Two-electron density-matrix bounds for bromomethane (CH₃Br) with C–H at 2.2 Å, (8e, 8o)

The model geometry is C3v, with these bond lengths in Å: C–Br 1.93; each C–H 1.09. Angle: H1–C–H2 110°. From there C–H1, C–H2 and C–H3 are set to 2.2 Å, the pieces moving rigidly. H is the Coulomb Hamiltonian of 8 electrons in the 8 natural orbitals of a ¹A′ CASSCF/cc-pVDZ solution, with 18 inner orbitals (13 a′, 5 a″) kept full. This finite model is defined by its integrals in double precision, and its lower bounds say nothing about the continuum.

Orbitals (Cs labels; main atomic weights):
1 (a′): σ(C–Br); Br 4p 48%, C 2s 37%
2 (a′): σ(C–H); C 2s 40%, C 2p 28%, H 1s 22%
3 (a′): σ(C–H1); H1 1s 42%, C 2p 36%
4 (a″): σ(C–H2, C–H3); H2/H3 1s 62%, C 2p 36%
5 (a′): σ*(C–H); H 1s 77%, C 2s 14%
6 (a′): σ*(C–H1); C 2p 60%, H1 1s 25%
7 (a″): σ*(C–H2, C–H3); C 2p 60%, H2/H3 1s 37%
8 (a′): σ*(C–Br); C 2p 48%, Br 4p 39%

The determinant Φ with occupations |22220000⟩ lies at −2611.4313 hartree. E is H's lowest singlet eigenvalue, in millihartree (mEh) from there, and −E will be called the correlation energy. How closely does each positivity condition bound E, and what does it forbid?

Energy bounds are rounded outwards (lower ones down, upper ones up). The gaps and percentages that follow come from the printed numbers, and are rounded down where marked ≥.

⟨H⟩ is linear in the one- and two-electron density matrices (the moments), so its minimum under conditions that every state obeys is a lower bound, here certified in interval arithmetic. The minimizing moments are called the optimum. With annihilators a, occupations n = a†a and their total N, ⟨B†B⟩ ≥ 0 for any linear combination B of monomials aa (D), a†a† (Q) or a†a (G). For aaa (T1) or a†aa (T2), the three-electron terms cancel in ⟨B†B + BB†⟩ ≥ 0. The moments are spin-invariant, and obey the sum rules ⟨X(N − 8)⟩ = ⟨XS_z⟩ = 0 for X = 1 or a†a. So the 8 electrons form 10 singlet and 18 triplet pairs, as do the 8 holes. The 616 distinct moments fill blocks of these sizes.
operators | A′ | A″
D, Q, spin 0 | 24 | 12
D, Q, spin 1 | 16 | 12
G, spin 0 | 40 | 24
G, spin 1 | 40 | 24
T1, spin 1/2 | 94 | 74
T1, spin 3/2 | 26 | 30
T2, spin 1/2 | 288 | 224
T2, spin 3/2 | 120 | 104

H couples Φ by V = 81 mEh to a function with occupations |22022000⟩ that lies Δ = 227 above it, so those two alone reach about Δ/2 − √(V² + Δ²/4) = −26. Full CI (924 ¹A′ functions) gives a state Ψ with the leading weights |22220000⟩ 0.563, |22022000⟩ 0.049, |22202000⟩ 0.049, |22111010⟩ 0.043, |21121100⟩ 0.035, |21211010⟩ 0.035 and occupations 1.964, 1.840, 1.587, 1.587, 0.488, 0.246, 0.246, 0.042. With such a weight, Φ may lie well above the Hartree–Fock determinant, which would make relative gaps look smaller. Another singlet lies only about 69 mEh higher, so an optimum may resemble a mixture of states more than Ψ. Ψ proves E ≤ −260.39 and is numerically exact, so a lower bound's gap to that is its own slack. Among cheaper upper bounds, CISD (87 functions) gives −198, CISDT (299 functions) gives −213 and CISDTQ (625 functions) gives −254.1.

In the ladder, Pauli caps each spin orbital at one electron. An eigenvalue is the least value of a condition's mean square over B with coefficients of norm 1, and the last column has those below −10⁻⁵ of the next two conditions, at each optimum.
conditions | E ≥ | gap | gap over −E | seconds | eigenvalues
D | −2741 | 2480.61 | 953% | 0.2 | Q −2.3, G −5.7
D+Pauli | −2314 | 2053.61 | 789% | 0.2 | Q −0.99, G −4.1
DQ | −1519 | 1258.61 | 483% | 0.2 | G −3.0, T1 −0.50
DG | −311.1 | 50.71 | 19% | 0.3 | Q −0.083, T1 −0.082
DQG | −298.7 | 38.31 | 15% | 0.4 | T1 −0.052, T2 −0.076
DQG+T1 | −275.98 | 15.59 | 6.0% | 1 | T2 −0.012
DQG+T2 | −264.46 | 4.07 | 1.6% | 6.3 | T1 −0.0027
DQG+T1+T2 | −264.15 | 3.76 | 1.4% | 6.8 | –

D alone lets orbital 1 [σ(C–Br)] hold 2.74 electrons, and Pauli closes 17% of the D gap.

The D+Pauli optimum violates Q, for example on orbital 1 [σ(C–Br)]. For B = a†₁↑a†₁↓, B†B = (1−n₁↑)(1−n₁↓) = 1 − n₁↑ − n₁↓ + n₁↑n₁↓ has the mean 0.011 in Ψ, but −0.730 in that optimum. In all, Q closes 39% of the D+Pauli gap. Imposing this inequality alone gives E ≥ −2242, or 9.1% of the gain from Q.

The DQ optimum violates G, for example on orbitals 1 [σ(C–Br)] and 5 [σ*(C–H)]. For B = a†₁↑a₅↓, B†B = (1−n₁↑)n₅↓ = n₅↓ − n₁↑n₅↓ has the mean 0.004 in Ψ, but −1.158 in that optimum. In all, G closes 97% of the DQ gap. Imposing this inequality alone gives E ≥ −1515, or 0.3% of the gain from G. All of G on these 2 orbitals gives E ≥ −1510, or 0.7% of that gain.

The DG optimum violates Q, for example on orbitals 3 [σ(C–H1)], 4 [σ(C–H2, C–H3)], 5 [σ*(C–H)] and 7 [σ*(C–H2, C–H3)]. Take B₁ = a†₇↑a†₇↓, B₂ = a†₅↑a†₅↓, B₃ = a†₃↑a†₃↓ and B₄ = a†₄↑a†₄↓.
rounded mean of | Ψ | DG
B₁†B₁ = (1−n₇↑)(1−n₇↓) = 1 − n₇↑ − n₇↓ + n₇↑n₇↓ | 0.810 | 0.830
B₂†B₂ = (1−n₅↑)(1−n₅↓) = 1 − n₅↑ − n₅↓ + n₅↑n₅↓ | 0.656 | 0.668
B₃†B₃ = (1−n₃↑)(1−n₃↓) = 1 − n₃↑ − n₃↓ + n₃↑n₃↓ | 0.140 | 0.141
B₄†B₄ = (1−n₄↑)(1−n₄↓) = 1 − n₄↑ − n₄↓ + n₄↑n₄↓ | 0.140 | 0.141
B₁†B₂ = a₇↓a₇↑a†₅↑a†₅↓ = a†₅↑a†₅↓a₇↓a₇↑ | 0.042 | 0.056
B₁†B₃ = a₇↓a₇↑a†₃↑a†₃↓ = a†₃↑a†₃↓a₇↓a₇↑ | −0.037 | −0.008
B₁†B₄ = a₇↓a₇↑a†₄↑a†₄↓ = a†₄↑a†₄↓a₇↓a₇↑ | −0.163 | −0.197
B₂†B₃ = a₅↓a₅↑a†₃↑a†₃↓ = a†₃↑a†₃↓a₅↓a₅↑ | −0.192 | −0.233
B₂†B₄ = a₅↓a₅↑a†₄↑a†₄↓ = a†₄↑a†₄↓a₅↓a₅↑ | −0.192 | −0.233
B₃†B₄ = a₃↓a₃↑a†₄↑a†₄↓ = a†₄↑a†₄↓a₃↓a₃↑ | 0.035 | 0.017
For B = B₁ + 2B₂ + 3B₃ + 4B₄, the last column gives ⟨B†B⟩ = 0.830 + 4×0.668 + 9×0.141 + 16×0.141 + 4×0.056 − 6×0.008 − 8×0.197 − 12×0.233 − 16×0.233 + 24×0.017 = −0.489, against 1.040 in Ψ. In all, Q closes 24% of the DG gap. Imposing this 4×4 block alone gains next to nothing. All of Q on these 4 orbitals gains next to nothing.

The DQG optimum violates T1, for example on orbitals 3 [σ(C–H1)], 5 [σ*(C–H)] and 6 [σ*(C–H1)]. Take B₁ = a₆↑a₅↓a₅↑ and B₂ = a₆↑a₃↓a₃↑ (braces are anticommutators).
rounded mean of | Ψ | DQG
{B₁†, B₁} = n₅↑n₅↓n₆↑ + (1−n₅↑)(1−n₅↓)(1−n₆↑) = 1 − n₅↑ − n₅↓ − n₆↑ + n₅↑n₅↓ + n₅↑n₆↑ + n₅↓n₆↑ | 0.631 | 0.655
{B₂†, B₂} = n₃↑n₃↓n₆↑ + (1−n₃↑)(1−n₃↓)(1−n₆↑) | 0.094 | 0.070
{B₁†, B₂} = [n₆↑ + (1−n₆↑)]a†₅↑a†₅↓a₃↓a₃↑ = a†₅↑a†₅↓a₃↓a₃↑ | −0.192 | −0.226
In the last column the cross term's size exceeds the Cauchy–Schwarz limit √(0.655×0.070) = 0.214. For B = B₁ + 3B₂, ⟨B†B + BB†⟩ = 0.655 + 9×0.070 − 6×0.226 = −0.071, against 0.325 in Ψ. In all, T1 closes 59% of the DQG gap. Imposing this 2×2 block alone gains next to nothing. All of T1 on these 3 orbitals gives E ≥ −298.2, or 2.2% of the gain from T1.

The DQG optimum violates T2, for example on orbitals 2 [σ(C–H)], 5 [σ*(C–H)] and 8 [σ*(C–Br)]. Take B₁ = a†₂↓a₈↑a₅↑ and B₂ = a†₈↓a₈↑a₂↑.
rounded mean of | Ψ | DQG
{B₁†, B₁} = (1−n₂↓)n₅↑n₈↑ + n₂↓(1−n₅↑)(1−n₈↑) = n₂↓ − n₂↓n₅↑ − n₂↓n₈↑ + n₅↑n₈↑ | 0.704 | 0.712
{B₂†, B₂} = n₂↑n₈↑(1−n₈↓) + (1−n₂↑)(1−n₈↑)n₈↓ | 0.005 | 0.000
{B₁†, B₂} = −[n₈↑ + (1−n₈↑)]a†₅↑a†₈↓a₂↓a₂↑ = −a†₅↑a†₈↓a₂↓a₂↑ | −0.023 | −0.072
In the last column B₂ has a mean square of about zero, which by Cauchy–Schwarz leaves no room for such a cross term. For B = B₁ + 7B₂, ⟨B†B + BB†⟩ = 0.712 + 49×0.000 − 14×0.072 = −0.296, against 0.627 in Ψ. In all, T2 closes 89% of the DQG gap. Imposing this 2×2 block alone gives E ≥ −298.5, or 0.6% of the gain from T2. All of T2 on these 3 orbitals gives E ≥ −297.8, or 2.6% of that gain.

The DQG+T1 optimum violates T2, for example on orbitals 1 [σ(C–Br)], 2 [σ(C–H)], 5 [σ*(C–H)] and 8 [σ*(C–Br)]. Take B₁ = a†₅↓a₂↑a₁↑, B₂ = a†₂↓a₈↑a₁↑ and B₃ = a†₁↓a₈↑a₁↑.
rounded mean of | Ψ | DQG+T1
{B₁†, B₁} = n₁↑n₂↑(1−n₅↓) + (1−n₁↑)(1−n₂↑)n₅↓ = n₅↓ + n₁↑n₂↑ − n₁↑n₅↓ − n₂↑n₅↓ | 0.7011 | 0.6916
{B₂†, B₂} = n₁↑(1−n₂↓)n₈↑ + (1−n₁↑)n₂↓(1−n₈↑) | 0.0071 | 0.0075
{B₃†, B₃} = n₁↑(1−n₁↓)n₈↑ + (1−n₁↑)n₁↓(1−n₈↑) | 0.0057 | 0.0045
{B₁†, B₂} = [n₁↑ + (1−n₁↑)]a†₂↑a†₂↓a₈↑a₅↓ = a†₂↑a†₂↓a₈↑a₅↓ | −0.0227 | −0.0406
{B₁†, B₃} = −[n₁↑ + (1−n₁↑)]a†₁↓a†₂↑a₈↑a₅↓ = −a†₁↓a†₂↑a₈↑a₅↓ | 0.0111 | 0.0158
{B₂†, B₃} = −[n₁↑n₈↑ − (1−n₁↑)(1−n₈↑)]a†₁↓a₂↓ = (1 − n₁↑ − n₈↑)a†₁↓a₂↓ | 0.0025 | 0.0049
For B = B₁ + 9B₂ − 10B₃, the last column gives ⟨B†B + BB†⟩ = 0.6916 + 81×0.0075 + 100×0.0045 − 18×0.0406 − 20×0.0158 − 180×0.0049 = −0.1797, against 0.7656 in Ψ. In all, T2 closes 76% of the DQG+T1 gap. Imposing this 3×3 block alone gives E ≥ −275.94, or 0.3% of the gain from T2. All of T2 on these 4 orbitals gives E ≥ −274.56, or 12% of that gain.

The optima's moments, here and above, are uncertified. In this selection, n with no arrow counts both spins, and S is an orbital's spin.
rounded mean of | Ψ | DQG+T1+T2 | DQG+T1 | DQG | DQ
n₁ | 1.964 | 1.960 | 1.955 | 1.934 | 1.000
n₂ | 1.840 | 1.830 | 1.822 | 1.807 | 1.000
n₃, n₄ | 1.587 | 1.583 | 1.575 | 1.595 | 1.000
n₅ | 0.488 | 0.489 | 0.512 | 0.493 | 1.000
n₆, n₇ | 0.246 | 0.254 | 0.252 | 0.255 | 1.000
n₈ | 0.042 | 0.047 | 0.056 | 0.068 | 1.000
a†₅↑a†₅↓a₃↓a₃↑ | −0.192 | −0.187 | −0.193 | −0.226 | 0.152
a†₆↑a†₆↓a₃↓a₃↑ | −0.163 | −0.166 | −0.174 | −0.200 | −0.878
a†₈↑a†₈↓a₁↓a₁↑ | −0.093 | −0.094 | −0.102 | −0.125 | 0.044
S₅·S₆ | −0.067 | −0.068 | −0.064 | −0.047 | 0.000
S₃·S₄ | −0.048 | −0.050 | −0.051 | −0.033 | 0.000

So −264.15 ≤ E ≤ −260.39. CISD provably holds at least 198/298.7 ≥ 66.2% of the correlation energy by DQG, and 198/264.15 ≥ 74.9% by DQG+T1+T2.